H, 1.8 bohr off the centre of a cavity of radius 2: a lower bound from the local energy, built term by term

An electron moves at distance a from a nucleus A of charge 1, fixed on the z axis at z = −0.9. Its distance from the point B on that axis at z = 0.9 is b, and a hard wall confines it to b ≤ 2. E is the ground-state energy. In atomic units
  H = −∇²/2 + V, with V = −1/a.
A large variational calculation gives E ≈ 0.63623 (computed). The task is to prove a lower bound without a basis set.

The configurations are |a − b| ≤ 1.8 ≤ a + b with b ≤ 2. Let c = (a² + b² − 3.24)/(2ab), the cosine of the angle between the directions to A and B. The lowest state is unique and has no nodes, so it is a function of a and b. With Δ = ∇²,
  |∇a|² = 1, |∇b|² = 1, ∇a·∇b = c, Δa = 2/a, Δb = 2/b.

The local energy of φ = exp(−S) is
  W = Hφ/φ = V + ΔS/2 − |∇S|²/2.
For any state ψ of this form, integration by parts gives ⟨ψ|H − W|ψ⟩ = ∫|∇ψ − ψ∇φ/φ|²/2 ≥ 0, so E ≥ inf W (Barta's inequality). Here S must be finite inside the region. It may have cusps, but no kink across a surface, which would add a delta function to W. W is concave in the coefficients of S, so optimizing them is a convex problem with one constraint for each configuration, and only a few constraints are active. Adding a multiple of f to S changes W at the rate Δf/2 − ∇S·∇f. It can raise the best bound by at most its coefficient times the sum of these rates, weighted by the active constraints' Lagrange multipliers. Limits are for ε → 0⁺. Where W diverges, the constraint is that its leading coefficient is not negative, and the rates are those of that coefficient. The rates use the printed coefficients. Multipliers and optimized values are only computed. The multipliers add up to 1, apart from those where W diverges, and negligible ones are left out. “Proved” means that W ≥ the bound, with its denominators cleared, was verified rigorously for all configurations by Bernstein subdivision. Proved bounds are rounded down, and the gaps and their percentages come from the bounds and E as printed.

Start with S = αa + β ln(4 − b²), for which
  W = (α − 1)/a − α²/2 − 3β/(4 − b²) + 2αβbc/(4 − b²) − 2(β² + β)b²/(4 − b²)².
With β = −0.7 and α = 1, E ≥ −0.25 is proved, which leaves a gap of 0.89 to the computed E.
At the optimum, the active constraints are:
  (1) a = 3.06, b = 1.26 (on the axis, on the side of B): multiplier 1
  (2) a = ε, b = 1.8 + ε (at A): εW → α − 1, multiplier 1.4
Constraint (1) lies on a = 1.8 + b, where
  W = −3β/(4 − b²) − 2βb²/(4 − b²)² + 5(α − 1)/(9 + 5b) − (α − 2βb/(4 − b²))²/2.

Each new term comes from a scan of simple ones, with constants sized from the variational wave function. Every candidate in turn is added, with all the coefficients roughly optimized, and one is picked by how much of the gap it closes, with a penalty for a long Δf. The other candidates shown are sampled afterwards, favouring those that gain, but leaving out any that beat it or nearly tie. Pairs of the candidates shown are tried too, though some may be skipped. A pair is kept only if it looks clearly better than those tried that include the term picked and have no tiny coefficient. The search also tries dropping a term that it added earlier, or changing any constant in it. These tries are reported only when they are adopted.

Round 1. About 40 candidates are tried for a term γf, including these:
  f = b²/(0.5 + a), Δf = 6/(0.5 + a) − 2b²/(a(0.5 + a)²) − 4bc/(0.5 + a)² + 2b²/(0.5 + a)³.
  f = a³b², Δf = 6a³ + 12ab² + 12a²bc.
  f = b⁴/(0.5 + a), Δf = 20b²/(0.5 + a) − 2b⁴/(a(0.5 + a)²) − 8b³c/(0.5 + a)² + 2b⁴/(0.5 + a)³.
  f = (a² − b²)², Δf = 648/25.
With all the coefficients optimized again:
  f | rates at (1), (2) | weighted sum | best γ | bound
  b²/(0.5 + a) | −0.37, −13 | −19 | −0.051 | 0.28
  a³b² | −16, 0 | −16 | −0.0014 | −0.23
  b⁴/(0.5 + a) | 0.27, −42 | −59 | −0.014 | 0.33
  (a² − b²)² | −84, 0 | −84 | −0.011 | 0.17
Keep b⁴/(0.5 + a), so that S = αa + β ln(4 − b²) + γb⁴/(0.5 + a).
With γ = −0.014, β = −1 and α = 0.43, E ≥ 0.33 is proved, which leaves a gap of 0.31.
At the optimum, the active constraints are:
  (1) a = 2.13, b = 0.33 (on the axis, on the side of B): multiplier 0.96
  (2) a = 0.45, b = 1.35 (between A and B): multiplier 0.04
  (3) a = 0.2, b = 2 − ε (at the wall, on the axis, on the side of A): ε²W → −β²/2 − β/2, multiplier 1.4
  (4) a = ε, b = 1.8 + ε (at A): the coefficient of 1/ε in W, multiplier 0.024

Round 2. About 35 candidates are tried for a term δf, including these:
  f = a², Δf = 6.
  f = ln(3 + b²), Δf = 6/(3 + b²) − 4b²/(3 + b²)².
  f = b², Δf = 6.
  f = b³, Δf = 12b.
  f = ln(7 − b²), Δf = −6/(7 − b²) − 4b²/(7 − b²)².
  f = a⁴, Δf = 20a².
With all the coefficients optimized again:
  f | rates at (1), (2), (3), (4) | weighted sum | best δ | bound
  a² | 0.45, 3.6, 0, 0 | 0.58 | no gain (meaning under about 1% of what is left to gain)
  ln(3 + b²) | 0.82, 0.12, 0, 0 | 0.79 | 0.19 | 0.40
  b² | 2.6, 1.3, 0, 0 | 2.5 | 0.062 | 0.43
  b³ | 1.8, 4.7, 0, 0 | 1.9 | 0.025 | 0.35
  ln(7 − b²) | −0.38, −0.40, 0, 0 | −0.38 | −0.44 | 0.45
  a⁴ | 22, 2.2, 0, 0 | 21 | 0.0015 | 0.36
Keep ln(7 − b²), so that S = αa + β ln(4 − b²) + γb⁴/(0.5 + a) + δ ln(7 − b²).
With δ = −0.4, γ = −0.015, β = −0.986 and α = 0.44, E ≥ 0.448 is proved, which leaves a gap of 0.19.
At the optimum, the active constraints are:
  (1) a = 2.75, b = 0.95 (on the axis, on the side of B): multiplier 0.765
  (2) a = 0.36, b = 1.44 (between A and B): multiplier 0.2
  (3) a = 3.64, b = 1.84 (on the axis, on the side of B): multiplier 0.03
  (4) a = 0.08, b = 1.88 (on the axis, on the side of A): multiplier 0.005
Constraint (4) lies on a = b − 1.8, where
  W = 100γb²/(10b − 13) − 400γb³/(10b − 13)² − 500γb⁴/((10b − 13)²(5b − 9)) + 1000γb⁴/(10b − 13)³ − 3β/(4 − b²) − 2βb²/(4 − b²)² + 5(α − 1)/(5b − 9) − 3δ/(7 − b²) − 2δb²/(7 − b²)² − (α + 40γb³/(10b − 13) − 100γb⁴/(10b − 13)² − 2βb/(4 − b²) − 2δb/(7 − b²))²/2.

Round 3. About 35 candidates are tried for a term ηf, including these:
  f = b⁴/(2 + a), Δf = 20b²/(2 + a) − 2b⁴/(a(2 + a)²) − 8b³c/(2 + a)² + 2b⁴/(2 + a)³.
  f = b²/(0.5 + a).
  f = b²/(2 + a)², Δf = 6/(2 + a)² − 4b²/(a(2 + a)³) − 8bc/(2 + a)³ + 6b²/(2 + a)⁴.
  f = a/(0.3 + b²), Δf = 2/(a(0.3 + b²)) − 6a/(0.3 + b²)² − 4bc/(0.3 + b²)² + 8ab²/(0.3 + b²)³.
  f = ln(5 + a), Δf = 2/(a(5 + a)) − 1/(5 + a)².
With all the coefficients optimized again:
  f | rates at (1), (2), (3), (4) | weighted sum | best η | bound
  b⁴/(2 + a) | 0.95, 3.4, −22, −110 | 0.20 | 0.016 | 0.456
  b²/(0.5 + a) | 0.16, −3.1, −4.1, −84 | −1.0 | −0.039 | 0.474
  b²/(2 + a)² | 0.019, −0.51, −0.47, −10 | −0.15 | −0.21 | 0.471
  a/(0.3 + b²) | 2.2, 2.3, 4.8, 0.92 | 2.3 | 0.00089 | 0.455
  ln(5 + a) | −0.11, 0.68, −0.75, 0.73 | 0.033 | 5.0 | 0.597
Keep ln(5 + a), so that S = αa + β ln(4 − b²) + γb⁴/(0.5 + a) + δ ln(7 − b²) + η ln(5 + a).
With η = 5, δ = −1, γ = −0.0185, β = −0.88 and α = −0.406, E ≥ 0.595 is proved, which leaves a gap of 0.041.
The search went further, but those steps are left out, as each gained little or was not proved.

In all, S = −0.406a − 0.88 ln(4 − b²) − 0.0185b⁴/(0.5 + a) − ln(7 − b²) + 5 ln(5 + a)
gives E ≥ 0.595. The gap is 4.7% of the first one. Optimized, all the terms give 0.597, and leaving out one that was added earlier would give:
  without b⁴/(0.5 + a): 0.39
  without ln(7 − b²): 0.33